Saturation field of competing exchange on the Cairo pentagonal lattice, J = (−1, 1)

Spins 1/2 sit on the infinite Cairo pentagonal lattice (the dual of the tiling 3².4.3.4). Its 2D cell has six sites (A1, A2, B1 to B4), and B2(0,−1) is B2 shifted by (0,−1) cells. Each cell's ten bonds form two symmetry classes:
class 1, J₁ = −1: A1–B1, A1–B2(0,−1), A1–B3, A1–B4, A2–B1(1,0), A2–B2, A2–B3, A2–B4(1,1) (making a connected net)
class 2, J₂ = 1: B1–B2, B3–B4(1,0) (making dimers)
H = Σ J Sᵢ·Sⱼ − h Σ Sᶻᵢ counts each bond once, with ħ = 1. Bound h*, the least h at which the fully polarized state is a ground state.

Bounds are rounded outwards (lower ones down, upper ones up), and a tiny safety margin can shift even round values. Gaps and percentages come from the printed bounds.

Let p₁, p₂ average the singlet projector Π = 1/4 − S·S by class, and n average ν = 1/2 − Sᶻ. A cell's energy exceeds the polarized state's by 8p₁ − 2p₂ + 6hn. Since 0 ≤ Πᵢⱼ ≤ νᵢ + νⱼ, and the antiferromagnetic couplings sum to 0 at A1 and 1 at B1, h* ≤ 1.

Give a magnon, or one flipped spin, the amplitudes u = 2, −2, 5, −5, 0, 0 on A1, A2, B1, B2, B3, B4, changing sign with each step along the first or second axis. A bond's Π is then (Δu)²/2, and by class Σ(Δu)² is 4 × 2² + 4 × 3² = 52 and 100. So h* ≥ (−52 + 100)/(2 × 58) = 12/29 > 0.413.

Each of these optimized states lies below the polarized one for h under its entry, by interval arithmetic.
state | h* ≥
one magnon, with Bloch phases (180°, 180°) per cell | 0.414
two magnons over 3000 nearby relative positions, with Bloch phases (0°, 0°) per cell | 0.416
twelve unentangled spins, repeated by (1,1) (1,−1), with n = 0.03 | 0.387
two 12-site clusters, repeated by (2,−2) (1,1), with n = 0.18 | 0.395
one 12-site cluster joined by three 4-site gates, repeated by (1,1) (1,−1), with n = 0.25 | 0.402
A search for compact bound states of three or four magnons found none that beats one magnon.

Spread the coefficients of 8p₁ − 2p₂ + 6hn over a cluster to make an operator W, perhaps with added terms whose weights cancel over equivalent places. If W ≥ 0, then summing its symmetry copies shows that no state lies below the polarized one, so h* ≤ h. Here are six of 50 clusters tried with tuned weights, each the best trade-off of bound and simplicity in its size range, except V, picked as a weaker contrast:
I, B1 with two of its three neighbours and two further sites: B1, A1, A2(−1,0), B4, B3(−1,0)
II, a class-1 bond with four of its five neighbours and one further site: A1, B1, B2, B3, B4, A2(−1,0), B3(−1,0)
III, a class-1 bond with four of its five neighbours and two further sites: A1, B1, B2, B3, B4, A2(−1,0), B3(−1,0), A2
IV, a class-2 bond with its four neighbours and six further sites: B1, B2, A1, A2, A1(0,1), A2(−1,0), B3, B4(0,1), B4, B3(−1,0), B3(0,1), B4(1,1)
V, a class-2 bond with its four neighbours and six further sites: B1, B2, A1, A2, A1(0,1), A2(−1,0), B3, B4(0,1), B1(1,0), B1(0,1), B2(−1,0), B2(0,−1)
VI, a class-2 bond with its four neighbours and eight further sites: B1, B2, A1, A2, A1(0,1), A2(−1,0), B3, B4(0,1), B4(1,0), B3(−1,1), B4, B3(−1,0), B3(0,1), B4(1,1)
The table has the best h at which a search by Newton's method certified each, to 0.001, with the number of free weights in brackets.
cluster | sites | equal weights | tuned weights | added pair terms | added three-site terms | gap relative to 0.416 | seconds
I | 5 | 1.001 | 0.532 (2) | 0.525 (4) | none free | 26% | 0.5
II | 7 | 0.880 | 0.524 (10) | 0.487 (34) | 0.481 (87) | 16% | 3
III | 8 | 0.769 | 0.507 (13) | 0.484 (45) | 0.478 (126) | 15% | 15
IV | 12 | 0.849 | 0.482 (5) | 0.473 (17) | not run | 14% | 6
V | 12 | 2.855 | 0.514 (4) | 0.470 (16) | not run | 13% | 20
VI | 14 | 0.707 | 0.474 (7) | 0.463 (27) | not run | 11% | 35

At h = 0.48, number the sites of VI from 1 to 14 and share out these weights evenly:
Π, class 1, total 8: 3.91 over 1–3, 1–6, 2–4, 2–5; 2.48 over 3–7, 4–7, 5–8, 6–8; 1.61 over 3–11, 4–14, 5–13, 6–12
Π, class 2, total −2: −0.74 over 1–2; −0.33 over 7–9, 8–10; −0.93 over 11–12, 13–14
ν, A sites, total 0.96: 0.96 over 3, 4, 5, 6
ν, B sites, total 1.92: 0.51 over 1, 2; −0.26 over 7, 8; 0.3 over 9, 10; 1.37 over 11, 12, 13, 14
With 1 to 6 flipped spins, W's lowest levels are 0.0071, 0.022, 0.0078, 0.0075, 0.027, 0.16, and no other sector of flipped spins goes below the least of them. Interval Cholesky factorization proves W ≥ 0.0070 outside the polarized state, where it vanishes, so h* ≤ 0.48. The table's 0.474 comes from a separate certificate at that h, with the weights tuned to seven decimals.

The best upper bound is the table's entry for VI with added pair terms, whose certificate isn't printed. So 0.416 ≤ h* ≤ 0.463. Cluster VI closes 92% of the distance from 1 to 0.416.